Slowest relaxation of a stirred mixture of 2 species

N particles react by
2A ⇌ A + B, k = 4 forward, 2 back
2A ⇌ 2B, k = 12 forward, 3 back
A + B ⇌ 2B, k = 4 forward, 2 back
at rates k·nn′/N, or k·n(n − 1)/N for like reactants. Bound the master equation's least nonzero decay rate Δ, over all compositions, as N → ∞.

All bounds are rounded outwards (lower ones down, upper ones up). The percentage width comes from the printed bounds.

Write dp/dt = −Hp/N. Detailed balance holds at A:B = 1:2, so H is similar to a sum of positive terms hᵢⱼ, one for each pair of particles. Two particles: H = [[32,−2,−6], [−8,6,−4], [−24,−4,10]] on AA,AB,BB. So a pair term has norm at most 37.417.

Upper bounds. The fractions obey a′ = −28a² − 2ab + 8b², b′ = 28a² + 2ab − 8b². Near an equilibrium, linear observables are eigenfunctions up to an error of order 1/√N, so each nonzero eigenvalue x of the linearized dynamics is at least Δ. Its matrix is minus the Jacobian. For example, by composition A:B,
1:2 has [[20,−10], [−20,10]], x(x − 30) = 0, so Δ ≤ 30.

Lower bounds. H² sums products of pair terms that coincide (≥ 0), share one particle (T) or are disjoint (R ≥ 0). If T + tR ≥ κH for n particles and some fixed t, averaging over the n-subsets of N particles gives T + tR(n − 3)/(N − 3) ≥ κH(N − 2)/(n − 2). For large N the left side is at most H², so Δ ≥ κ/(n − 2). For n = 3, κ is the least generalized eigenvalue away from the zero mode. On the class of connected states on which H acts:
AAA,AAB,ABB,BBB: H = [[96,−4,−6,0], [−24,44,−8,−18], [−72,−16,22,−12], [0,−24,−8,30]], T = [[6192,−360,−432,144], [−2160,1272,−120,−504], [−5184,−240,744,−288], [1152,−672,−192,648]], 13κ³ − 1446κ² + 45360κ − 427680 = 0, κ = 18.72
So Δ ≥ 18.7.
For n = 4, t = 1, κ is the least generalized eigenvalue away from the zero mode. On the class of connected states on which H acts:
AAAA,AAAB,AABB,ABBB,BBBB: H = [[192,−6,−6,0,0], [−48,114,−12,−18,0], [−144,−36,66,−18,−36], [0,−72,−24,48,−24], [0,0,−24,−12,60]], T + R = [[30912,−1464,−1232,216,216], [−11712,11256,−1216,−1968,864], [−29568,−3648,5232,−768,−2640], [6912,−7872,−1024,3336,−1632], [3456,1728,−1760,−816,3192]], κ = 46.36
So Δ ≥ 23.1.

Lower bounds on Δ as n grows. Knabe's version uses only the n-particle gap ε and the pair term's norm, and the other columns are κ/(n − 2):
n | largest matrix | gap ε of H ≥ | Knabe (ε − 37.417)/(n − 2) | t = 0 | t = 1 | t = 100 | seconds
3 | 4 | 30.83 | none | 18.7 | 18.7 | 18.7 | 0.02
4 | 5 | 61 | 11.7915 | 19.2 | 23.1 | 29.88 | 0.01
5 | 6 | 100.7 | 21.0 | 19.5 | 26.0 | 29.949 | 0.01
7 | 8 | 172.9 | 27.0966 | 19.8 | 27.8 | 29.975 | 0.01
10 | 11 | 264 | 28.3 | 20.1 | 28.7 | 29.986 | 0.02
15 | 16 | 414.5 | 29.0 | 20.3 | 29.23 | 29.9919 | 0.02
25 | 26 | 714.8 | 29.4 | 20.4 | 29.57 | 29.9956 | 0.02

So 29.9956 ≤ Δ ≤ 30, a width of 0.015% of the upper bound. A worst state (uncertified) at n = 25, t = 100 has mean composition 35:65%, against 33:67% for the best equilibrium above.